Ising model on the hcp lattice, with J₁, J₁′, J₃, J₄, J₄′ and J₅

The infinite hcp lattice consists of the integer points (x, y, z) with x − y ≡ 0 mod 3 for even z and x − y ≡ 1 mod 3 for odd z, with metric R² = x² + xy + y² + 2z². Each site has a spin σ = ±1, and H = Σ J σᵢσⱼ, counting each pair once, with couplings labelled by symmetry class.

class | R² | example | pairs per site
1 | 3 | (0,0,0) to (1,1,0), Δz = 0 | 3
1′ | 3 | (0,0,0) to (1,0,1), Δz = ±1 | 3
3 | 8 | (0,0,0) to (0,0,2) | 1
4 | 9 | (0,0,0) to (2,1,1), Δz = ±1 | 6
4′ | 9 | (0,0,0) to (3,0,0), Δz = 0 | 3
5 | 11 | (0,0,0) to (1,1,2) | 6

Bound the ground-state energy per site, E₀, for (J₁, J₁′, J₃, J₄, J₄′, J₅) = (−8, −6, −8, 9, 9, 2), (5, 2, 2, 1, −1, −1), (8, −5, −1, 3, 2, 1) and (12, −3, 2, 4, 1, −5).

With spatial averages C = ⟨σᵢσⱼ⟩, the energy per site is E = 3J₁C₁ + 3J₁′C₁′ + J₃C₃ + 6J₄C₄ + 3J₄′C₄′ + 6J₅C₅. An inequality that holds in every state of a small cluster can be averaged over all the cluster's symmetry images. That makes it a linear constraint on these moments in any configuration, periodic or not. Below, a, b, c, … are the values on a cluster's sites, in order, and brackets give the classes of their pairs. Each step adds a constraint that the last optimum violates, and minimizes E again. The steps were picked from a wider search, with the final certificate known.

For (−8, −6, −8, 9, 9, 2), E = −24C₁ − 18C₁′ − 8C₃ + 54C₄ + 27C₄′ + 12C₅. Term by term, E ≥ −143 at the moments (C₁, C₁′, C₃, C₄, C₄′, C₅) = (1, 1, 1, −1, −1, −1).
On the triangle a (0,0,0), b (1,1,0), c (0,−1,1) [ab in class 1; ac in 1′; bc in 4], ⟨(b+c−a)²⟩ = 3 − 2C₁ − 2C₁′ + 2C₄ ≥ 1, as the sum is odd, so L₁ = 1 − C₁ − C₁′ + C₄ ≥ 0. It was −2 at the last optimum; now linear programming gives E ≥ −107 at (1, −1, 1, −1, −1, −1).
On the triangle a (−1,2,0), b (2,1,1), c (0,0,2) [ab, bc in 4; ac in 5], (a+b+c)² ≥ 1 gives L₂ = 1 + 2C₄ + C₅ ≥ 0. It was −2; now E ≥ −83 at (1, −1, 1, −1, −1, 1).
On (0,0,0), (3,0,0), (0,3,0) [all pairs in class 4′], (a+b+c)² ≥ 1 gives L₃ = 1 + 3C₄′ ≥ 0. It was −2; now E ≥ −65 at (1, −1, 1, −1, −1/3, 1).
On (0,0,0), (3,0,0), (1,1,0) [ac, bc in 1; ab in 4′], (a+b−c)² ≥ 1 gives L₄ = 1 − 2C₁ + C₄′ ≥ 0. It was −4/3; now E ≥ −61 at (1/3, −1/3, 1, −1, −1/3, 1).
On (1,0,−1), (0,0,0), (2,1,1) [ab in 1′; bc in 4; ac in 5], (b+c−a)² ≥ 1 gives L₅ = 1 − C₁′ + C₄ − C₅ ≥ 0. It was −2/3; now E ≥ −57 at (1/3, 0, 1, −2/3, −1/3, 1/3).
On a (0,0,0), b (−2,1,0), c (1,1,0), d (0,−1,1), e (0,2,1) [ab, ac in 1; ad, ce in 1′; ae, bd in a further class 2, with R² = 6; be, cd in 4; bc, de in 4′], ⟨(b+c+d+e−a)²⟩ = 5 − 4C₁ + 4C₄ + 4C₄′ ≥ 1, so L₆ = 1 − C₁ + C₄ + C₄′ ≥ 0. It was −1/3; now E ≥ −163/3 at (1/9, 1/3, 1, −5/9, −1/3, 1/9).
The certificate is E + 163/3 = 16L₁ + 14L₂ + (19/3)L₃ + 2L₅ + 8L₆ + 8(1 − C₃), in which no term is negative. From above, a search of periodic cells suggests σ = −1 only where x − y ≡ 0, 1, 3 mod 9 (6-site cell). Per cell 8 of 18, 6 of 18, 0 of 6, 28 of 36, 12 of 18 and 16 of 36 pairs are antiparallel, which matches the optimum, so E₀ = −163/3.
Relative to the ordering energy (a uniformly random configuration’s energy minus this one’s), 163/3, the gap went 163%, 97%, 53%, 20%, 12%, 4.9%, 0, and dropping one constraint reopens it to 20% (L₁), 49% (L₂), 23% (L₃), 4.9% (L₅) or 4.9% (L₆). For general couplings the multipliers are 4J₅ − J₁ − 3J₁′ − 2J₄ on L₁, J₁ + 2J₄ + 2J₅ on L₂, (2J₁ − 3J₁′ − 2J₄ + 3J₄′ + 4J₅)/3 on L₃, J₁ + 2J₄ − 4J₅ on L₅, 3J₁′ + 2J₄ − 2J₁ − 4J₅ on L₆ and −J₃ on (1 − C₃). Varying J₄′ alone, the proof holds for J₄′ ≥ 8/3. Below 8/3 the structure is beaten by σ = −1 only where z ≡ 0 mod 2 (2-site cell), with moments (1, −1, 1, −1, 1, 1).

For (5, 2, 2, 1, −1, −1), E = 15C₁ + 6C₁′ + 2C₃ + 6C₄ − 3C₄′ − 6C₅. With L₁ to L₆, E ≥ −38 at (−1, −1, −1, −1, 1, 1).
On (0,0,0), (1,1,0), (−1,2,0) [all pairs in class 1], (a+b+c)² ≥ 1 gives L₇ = 1 + 3C₁ ≥ 0. It was −2; now E ≥ −28 at (−1/3, −1, −1, −1, 1, 1).
On (0,0,0), (−1,2,0), (1,1,2) [ab in 1; ac, bc in 5], (a+b−c)² ≥ 1 gives L₈ = 1 + C₁ − 2C₅ ≥ 0. It was −4/3; now E ≥ −22 at (−1/3, −1, −1, −2/3, 1, 1/3).
On (0,0,0), (2,1,1), (0,0,2) [ac in 3; ab, bc in 4], (a+b+c)² ≥ 1 gives L₉ = 1 + C₃ + 2C₄ ≥ 0. It was −4/3; now E ≥ −58/3 at (−1/3, −1, 1/3, −2/3, 1, 1/3).
On (0,0,0), (1,1,0), (1,0,1) [ab in 1; ac, bc in 1′], (a+b+c)² ≥ 1 gives L₁₀ = 1 + C₁ + 2C₁′ ≥ 0. It was −4/3; now E ≥ −46/3 at (−1/3, −1/3, 1/3, −2/3, 1, 1/3).
On (0,0,0), (−1,2,0), (2,1,1) [ab in 1; ac, bc in 4], (a+b+c)² ≥ 1 gives L₁₁ = 1 + C₁ + 2C₄ ≥ 0. It was −2/3; now E ≥ −44/3 at (−1/3, −1/3, −1/3, −1/3, 1, 1/3).
On a (1,0,−1), b (1,1,0), c (2,2,0), d (0,3,0), e (1,0,1) [bc, bd, cd in 1; ab, be in 1′; ae in 3; ac, ad, ce, de in 4], ⟨(a+b+c+d+e)²⟩ = 5 + 6C₁ + 4C₁′ + 2C₃ + 8C₄ ≥ 1, so L₁₂ = 2 + 3C₁ + 2C₁′ + C₃ + 4C₄ ≥ 0. It was −4/3; now E ≥ −13 at (−1/3, −1/3, −1, 1/6, 1, 1/3).
On (0,0,0), (0,3,0), (1,0,1) [ac in 1′; bc in 4; ab in 4′], (a−b+c)² ≥ 1 gives L₁₃ = 1 + C₁′ − C₄ − C₄′ ≥ 0. It was −1/2; now E ≥ −12 at (−1/3, −1/3, 1, −1/3, 1, 1/3).
The certificate is E + 12 = 2L₇ + 3L₈ + 2L₁₂ + 2L₁₃ + (1 − C₄′). Take σ = −1 only where 2x − z ≡ 0, 2, 5 mod 6 (6-site cell). Per cell 12 of 18, 10 of 18, 4 of 6, 20 of 36, 0 of 18 and 12 of 36 pairs are antiparallel, and the moments are (−1/3, −1/9, −1/3, −1/9, 1, 1/3), so E₀ = −12.
Relative to the ordering energy, 12, the gap went 217%, 133%, 83%, 61%, 28%, 22%, 8.3%, 0, and dropping one constraint reopens it to 33% (L₇), 33% (L₈), 22% (L₁₂) or 8.3% (L₁₃). The simpler choice of σ = −1 only where 2x + 2y + z ≡ 0, 3 mod 4 (4-site cell) has moments (−1/3, 0, −1, 0, −1/3, 1/3), so the certificate's nonzero terms are L₁₃ = 4/3 and 1 − C₄′ = 4/3, and it lies 2·(4/3) + 4/3 = 4 above the lower bound.

For (8, −5, −1, 3, 2, 1), E = 24C₁ − 15C₁′ − C₃ + 18C₄ + 6C₄′ + 6C₅. With L₁ to L₁₃, E ≥ −34 at (−1/3, 1, 1, −1/3, −1/3, −1/3).
On the sites of L₁₀, (a+b−c)² ≥ 1 gives L₁₄ = 1 + C₁ − 2C₁′ ≥ 0. It was −4/3; now E ≥ −24 at (−1/3, 1/3, 1, −1/3, −1/3, −1/3).
On a (2,−1,0), b (0,0,0), c (3,0,0), d (1,1,0), e (−1,2,0), f (2,2,0), g (0,3,0), k (1,0,1), l (2,1,1), m (0,2,1), add these lines, whose means follow the arrows:
  3(ab + ac + be + cf + eg + fg) + 2(ad + bd + cd + de + df + dg) − (kl + km + lm) → 27C₁
  −2(ak + bk + cl + em + fl + gm) → −12C₁′
  2(am + bl + cm + el + fk + gk) → 12C₄
  ae + af + bc + bg + cg + ef → 6C₄′
Over 2¹⁰ states the least sum is −15, so L₁₅ = 5 + 9C₁ − 4C₁′ + 4C₄ + 2C₄′ ≥ 0. It was −4/3; now E ≥ −22 at (−1/3, 1/3, 1, 0, −1/3, −1).
On (0,0,0), (1,0,1), (1,1,2) [ab, bc in 1′; ac in 5], (a−b+c)² ≥ 1 gives L₁₆ = 1 − 2C₁′ + C₅ ≥ 0. It was −2/3; now E ≥ −41/2 at (−1/3, 1/6, 1, −1/6, −1/3, −2/3).
On (0,0,0), (1,1,0), (0,0,2) [ab in 1; ac in 3; bc in 5], (b+c−a)² ≥ 1 gives L₁₇ = 1 − C₁ − C₃ + C₅ ≥ 0. It was −1/3; now E ≥ −102/5 at (−1/15, 7/15, 1, −7/15, −1/3, −1/15).
On a (0,0,0), b (3,0,0), c (1,0,1), d (0,2,1), e (2,−1,2) [cd in 1; ac, ce in 1′; ad, bc in 2; bd, de in 4; ab in 4′; ae, be in 5], ⟨(a+b−c+d+e)²⟩ = 5 − 2C₁ − 4C₁′ + 4C₄ + 2C₄′ + 4C₅ ≥ 1, so L₁₈ = 2 − C₁ − 2C₁′ + 2C₄ + C₄′ + 2C₅ ≥ 0. It was −4/15; now E ≥ −142/7 at (−1/7, 3/7, 1, −3/7, −1/7, −1/7).
The certificate is E + 142/7 = 3L₂ + (39/14)L₁₅ + (3/2)L₁₆ + (9/14)L₁₇ + (3/7)L₁₈ + (5/14)(1 − C₃). Take σ = −1 only where 2x − 4y + 7z ≡ 0, 1, 2, 3, 6, 11 mod 14 (14-site cell). Per cell 24 of 42, 12 of 42, 0 of 14, 60 of 84, 24 of 42 and 48 of 84 pairs are antiparallel, which matches the optimum, so E₀ = −142/7.
Relative to the ordering energy, 142/7, the gap went 68%, 18%, 8.5%, 1.1%, 0.56%, 0, and dropping one constraint reopens it to 4.3% (L₂), 18% (L₁₅), 1.9% (L₁₆), 1.1% (L₁₇) or 0.56% (L₁₈). As C₁′ = 3/7 + (1/14)L₁₅ − (1/2)L₁₆ + (11/14)L₁₇ − (1/7)L₁₈ − (11/14)(1 − C₃), any configuration within ε of E₀ has 3/7 − (11/5)ε ≤ C₁′ ≤ 3/7 + (11/9)ε.

For (12, −3, 2, 4, 1, −5), E = 36C₁ − 9C₁′ + 2C₃ + 24C₄ + 3C₄′ − 30C₅. With L₁ to L₁₈, E ≥ −98/3 at (−1/3, 1/3, −1/3, −1/3, 1/3, 1/3).
On a (1,1,−2), b (1,0,−1), c (2,1,−1), d (0,2,−1), e (2,−1,0), f (0,0,0), g (3,0,0), k (1,1,0), l (−1,2,0), m (2,2,0), o (0,3,0), p (1,0,1), r (2,1,1), s (0,2,1), t (1,1,2), add:
  10(eg + fl + mo) + 6(ef + gm + lo) + 4(ek + fk + gk + kl + km + ko) + bc + bd + cd + pr + ps + rs → 78C₁
  −2(be + bf + cg + cm + dl + do + ep + fp + gr + ls + mr + os) − 4(ab + ac + ad + pt + rt + st) → −48C₁′
  4(bp + cr + ds) − 4(ak + kt) → 4C₃
  6(bm + bo + cf + cl + de + dg + es + fr + gs + lr + mp + op) → 72C₄
  2(el + em + fg + fo + go + lm) → 12C₄′
  −2(br + bs + cp + cs + dp + dr) − 6(ae + af + ag + al + am + ao + et + ft + gt + lt + mt + ot) → −84C₅
Over 2¹⁵ states the least sum is −62, so L₁₉ = 31 + 39C₁ − 24C₁′ + 2C₃ + 36C₄ + 6C₄′ − 42C₅ ≥ 0. It was −44/3; now E ≥ −26 at (−1/3, −1/3, 1, −1/3, −1/3, 1/3).
On a cluster of 17 sites, optimized weights (not listed), checked on all 2¹⁷ states, give L₂₀ = 26 + 36C₁ − 6C₁′ − C₃ + 30C₄ + 3C₄′ − 36C₅ ≥ 0. It was −8; now E ≥ −126/5 at (−1/3, 13/105, −3/5, −17/105, 1, 1/3).
The certificate is E + 126/5 = (5/2)L₇ + (15/4)L₈ + (6/5)L₁₂ + (9/20)L₁₉ + (1/10)L₂₀. Take σ = −1 only where 2x + 2y + z ≡ 0, 3 mod 4 (4-site cell). Per cell 8 of 12, 6 of 12, 4 of 4, 12 of 24, 8 of 12 and 8 of 24 pairs are antiparallel, and the moments are (−1/3, 0, −1, 0, −1/3, 1/3), so −126/5 ≤ E₀ ≤ −25. The gap, (1/10)·2 = 1/5, comes from L₂₀ = 2. The search did not close it.
Relative to the ordering energy, 25, the gap went 31%, 4.0%, 0.80%, and dropping one constraint widens it to 11% (L₇), 8.0% (L₈), 2.7% (L₁₂), 12% (L₁₉) or 4.0% (L₂₀). The simpler choice of σ = −1 only where z ≡ 0 mod 2 (2-site cell) has moments (1, −1, 1, −1, 1, 1), so the certificate's nonzero terms are L₇ = 4, L₁₉ = 24 and L₂₀ = 4, and it lies (5/2)·4 + (9/20)·24 + (1/10)·4 = 106/5 above the lower bound.

The searches whose results were kept took 1 s.